Quantum bond vibrations in the anion of indenyl, C₉H₇⁻

In a Su–Schrieffer–Heeger model without Coulomb terms, 10 π electrons in all, each of spin ½, move on 9 carbon atoms, bonded along 1–2–3–4–5–6–7–8–9–1, 4–8. The one-electron matrix h has −t on each of the 10 bonds, and each t is the coordinate of its own untruncated oscillator, with the potential (t − 1)²/κ and the quantum ω. In units of an unstrained bond's hopping, κ = 0.8 and ω = 0.1. Enclose the ground energy E, counted from the free oscillators' zero-point energy.

Bounds are rounded outwards (lower ones down, upper ones up), and both terms of a bond's energy are rounded so as to lower it. The tables' gaps come from the printed numbers.

At t = 1, det(x + h) = (x⁴ + 2x³ − 2x² − 3x + 1)(x⁵ − 2x⁴ − 4x³ + 7x² + 3x − 4). The occupied Hückel levels are −2.323, −1.545, −1.194, −0.729, −0.295, which before rounding give −12.171. A Lewis structure that doubles 1–9, 3–4, 5–6, 7–8, at t = 1.8, gives E ≤ −4·2.8 = −11.2.

At any geometry the electrons' energy is at least −tr|X| + μ, with X = h − μ, and tr|X| ≤ tr(A + XA⁻¹X)/2 for every matrix A > 0. That is quadratic in the t's, so H lies above a set of softened harmonic oscillators. For μ = 0 and a diagonal A, each atom adds −A/2. A bond gains −ct², with c the mean of 1/A on its two atoms, and its ground energy is −c/(1 − κc) + (ω/2)(√(1 − κc) − 1).
A = 2.3, as in McClelland's bound, gives E ≥ −9·1.15 − 10(0.6667 + 0.0097) = −17.114. Better, take A = 2.2 on the seven atoms with two bonds and 2.6 on the two atoms with three bonds:
five bonds of type 2–2: c = 5/11, 1 − κc = 7/11, energy −0.7143 − 0.0102
four bonds of type 2–3: c = 60/143, 1 − κc = 95/143, energy −0.6316 − 0.0093
one bond of type 3–3: c = 5/13, 1 − κc = 9/13, energy −0.5556 − 0.0084
So E ≥ −(7·2.2 + 2·2.6)/2 − 5·0.7245 − 4·0.6409 − 1·0.564 = −17.0501.

From above, relaxing the bonds to t = 1 + κp, with p the bond order, moves the levels to −3.41, −2.36, −1.80, −1.04, −0.50, at an elastic cost of 3.026. From the unrounded levels, that determinant gives E ≤ −15.186, and mixing in states with one phonon and one electron–hole pair gives E ≤ −15.220 (20 ms). The unrounded levels' HOMO–LUMO gap goes from 1.197 to 1.913. The tables give upper minus lower bound relative to the upper bound's gain over Hückel, here 3.049. The choice A = |X|, with μ at the Fermi level, makes the inequality exact at one geometry. At the relaxed one its diagonal is 2.04, 2.04, 1.98, 2.33, 1.96, 2.07, 1.96, 2.33, 1.98. The first two rows are worked above, and each later bound is a separate certificate with a full matrix A.
A | E ≥ | gap
a number | −17.114 | 62%
by number of bonds | −17.0501 | 60%
|X| with every t ≈ 1.49 | −15.362 | 4.7%
|X| at the relaxed geometry | −15.324 | 3.4%
optimized (50 ms) | −15.323 | 3.4%

At the relaxed geometry the comparison potential touches the true one and is convex, so for classical nuclei that geometry is the global minimum (to 10⁻⁶ in energy). The optimized A leaves frequencies of 0.65, 0.65, 0.69, 0.69, 0.73, 0.73, 0.78, 0.79, 0.79, 0.82 times ω. Against the determinant it loses 0.137, 0.84% of that in the potential's minimum and 99.16% in zero-point energy, while the phonon admixture gains 0.034. Uncertified:
bonds | Hückel p | relaxed t | mean t in the lower bound
1–2 | 0.60 | 1.44 | 1.44
1–9, 2–3 | 0.72 | 1.61 | 1.60
3–4, 8–9 | 0.55 | 1.42 | 1.42
4–5, 7–8 | 0.57 | 1.46 | 1.46
4–8 | 0.49 | 1.40 | 1.39
5–6, 6–7 | 0.66 | 1.53 | 1.52

one change | range of relaxed t | E ≥, relaxed A | E ≥, optimized A | E ≤ | gap
ω = 0.03 | as above | −15.228 | −15.228 | −15.197 | 1.0%
ω = 0.3 | as above | −15.597 | −15.587 | −15.281 | 9.8%
ω = 0.5 | as above | −15.870 | −15.843 | −15.333 | 16%
ω = 1 | as above | −16.553 | −16.456 | −15.441 | 31%
κ = 0.1 | 1.05 to 1.07 | −12.569 | −12.569 | −12.552 | 4.5%
κ = 0.2 | 1.10 to 1.15 | −12.965 | −12.965 | −12.934 | 4.1%
κ = 0.3 | 1.15 to 1.22 | −13.360 | −13.360 | −13.315 | 3.9%
κ = 1.2 | 1.60 to 1.94 | −16.889 | −16.887 | −16.746 | 3.1%
κ = 1.5 | 1.72 to 2.20 | −18.062 | −18.059 | −17.892 | 2.9%